Stability against breakup of charges (+2, −1, −2, +1) of masses (∞, 10, 5, 1)

Four point charges move in continuous three-dimensional space, with H = Σ pᵢ²/2mᵢ + Σᵢ<ⱼ qᵢqⱼ/rᵢⱼ and ħ = 1. Particles 1 to 4 have charges +2, −1, −2, +1 and masses ∞, 10, 5, 1. E is the bottom of the spectrum. Labels such as 12 name groups of particles. Is there a bound state, and by how much?

All bounds are rounded outwards (lower ones down, upper ones up), with T and the required −V rounded up. Percentages come from the printed numbers and, except the first trial function's, are rounded down.

By the HVZ theorem the continuum starts at the lowest breakup into two fragments. A trial energy proves binding only against lower bounds on those. A fragment with no attraction counts as 0, and a pair with attraction −g/r and ν = 1/mᵢ + 1/mⱼ has −g²/(2ν). Triples are bounded below by a verified local energy (Barta) or by their pairs. Upper bounds come from Gaussians or from their own breakups. Rounded outwards:
12: g = 2, ν = 0.1, energy −20
13: g = 4, ν = 0.2, energy −40
24: g = 1, ν = 1.1, energy [−0.455, −0.454]
34: g = 2, ν = 1.2, energy [−1.667, −1.666]
123: [−40.329, −40.198], at least 0.49% below its pair 13
124: [−20.028, −20.000], not shown to be below its pair 12
134: [−40.050, −40.000], not shown to be below its pair 13
234: [−1.670, −1.666], not shown to be below its pair 34

The breakups are:
fragments | their charges | energy
13 + 24 | 0, 0 | [−40.455, −40.454]
123 + 4 | −1, +1 | [−40.329, −40.198]
134 + 2 | +1, −1 | [−40.050, −40.000]
12 + 34 | +1, −1 | [−21.667, −21.666]
124 + 3 | +2, −2 | [−20.028, −20.000]
234 + 1 | −2, +2 | [−1.670, −1.666]
14 + 23 | +3, −3 | 0
The lowest is 13 + 24.

A first trial function is exp(−Σ aᵢⱼrᵢⱼ²), with a₁₂ = 0.76, a₁₃ = 110, a₂₄ = 0.21, a₃₄ = 0.021 and the rest zero. Its kinetic energy is (3/2)Σaν ≈ (3/2)(0.76 × 0.1 + 110 × 0.2 + 0.21 × 1.1 + 0.021 × 1.2) ≈ 33.5. Each ⟨1/r⟩ is √(8/(πΩ)), where Ω is the pair's resistance in a network of conductances aᵢⱼ: Ω₁₂ = 1.284, Ω₁₃ = 0.009089, Ω₁₄ = 5.390, Ω₂₃ = 1.292, Ω₂₄ = 4.340, Ω₃₄ = 5.397. The potential energy is −2 × 1.408 − 4 × 16.74 + 2 × 0.6873 + 2 × 1.404 − 0.7660 − 2 × 0.6869 ≈ −67.7. The total, about −34.2, is 15% short of −40.455.

Sums of such Gaussians, with every aᵢⱼ locally optimized as a random search adds terms, under a growing cap on their widths, give in ball arithmetic the upper bounds U. Margins are relative, and rounded down.
Gaussians | U | margin below −40.455 | seconds
1 | −34.3 | −15.3% | 0.05
3 | −40.1 | −0.878% | 0.2
8 | −40.4 | −0.136% | 0.6
20 | −40.453 | −0.00495% | 1.3
60 | −40.454 | −0.00248% | 2.6
200 | −40.679 | 0.553% | 10

U first passes −40.455 with 200 Gaussians. The system is bound, by at least 0.224. A separate splitting of H into triples gives E ≥ −41.10, so the binding energy is at most 0.646.

In the last trial state (⟨1/r⟩ is rounded so as to raise the energy, and ⟨r⟩ is uncertified):
pairs | qᵢqⱼ | ⟨1/r⟩ | ⟨r⟩ | ⟨r⟩ of the pair alone
12 | −2 | 7.7745 | 0.281 | 0.0750
13 | −4 | 18.943 | 0.0810 | 0.0750
14 | +2 | 0.92413 | 1.58 | –
23 | +2 | 5.4511 | 0.306 | –
24 | −1 | 0.93864 | 1.58 | 1.65
34 | −2 | 0.92392 | 1.58 | 0.900
Its potential energy is thus V ≤ −81.357, and its kinetic energy is found to be T ≤ 39.023/m₂ + 181.64/m₃ + 0.44992/m₄. For other masses the same state, best dilated, gives E ≤ −V²/(4T). That proves binding if it's below each breakup whose fragments don't have opposite charges, since a 1/r tail binds any that do. For example:
change | T | E ≤ | those breakups ≥ | verdict
m₂ × 0.5 | 44.583 | −37.11 | −40.42 (13 + 24) | undecided
m₂ × 0.9 | 41.114 | −40.24 | −40.45 (13 + 24) | undecided
m₂ × 1.1 | 40.326 | −41.03 | −40.46 (13 + 24) | bound
m₂ × 2 | 38.730 | −42.72 | −40.48 (13 + 24) | bound
m₃ × 0.5 | 77.009 | −21.48 | −20.46 (13 + 24) | bound
m₃ × 0.9 | 44.717 | −37.00 | −36.46 (13 + 24) | bound
m₃ × 1.1 | 37.378 | −44.27 | −44.46 (13 + 24) | undecided
m₃ × 2 | 22.517 | −73.48 | −80.46 (13 + 24) | undecided
m₄ × 0.5 | 41.131 | −40.23 | −40.24 (13 + 24) | undecided
m₄ × 0.9 | 40.731 | −40.62 | −40.42 (13 + 24) | bound
m₄ × 1.1 | 40.640 | −40.71 | −40.50 (13 + 24) | bound
m₄ × 2 | 40.456 | −40.90 | −40.84 (13 + 24) | bound
At the original masses it's enough that −V ≥ 81.136 > √(4 × 40.681 × 40.455). The repulsions add up to at most 12.76 and can only raise thresholds, so they could all be 1.7% stronger.

Suppose that only one level of the trial state's symmetry lay below ρ = −40.455, which isn't proved. With the state's variance of 62.3 and ρ − U ≥ 0.224, Temple's inequality would give E ≥ −40.67904 − 62.3/0.224 ≥ −319, no better than −41.10. A further calculation, which weights the residual by the inverse kinetic energy (Lehmann and Goerisch), would give −40.823. Without the hypothesis, this shows only that some level lies between that value and ρ.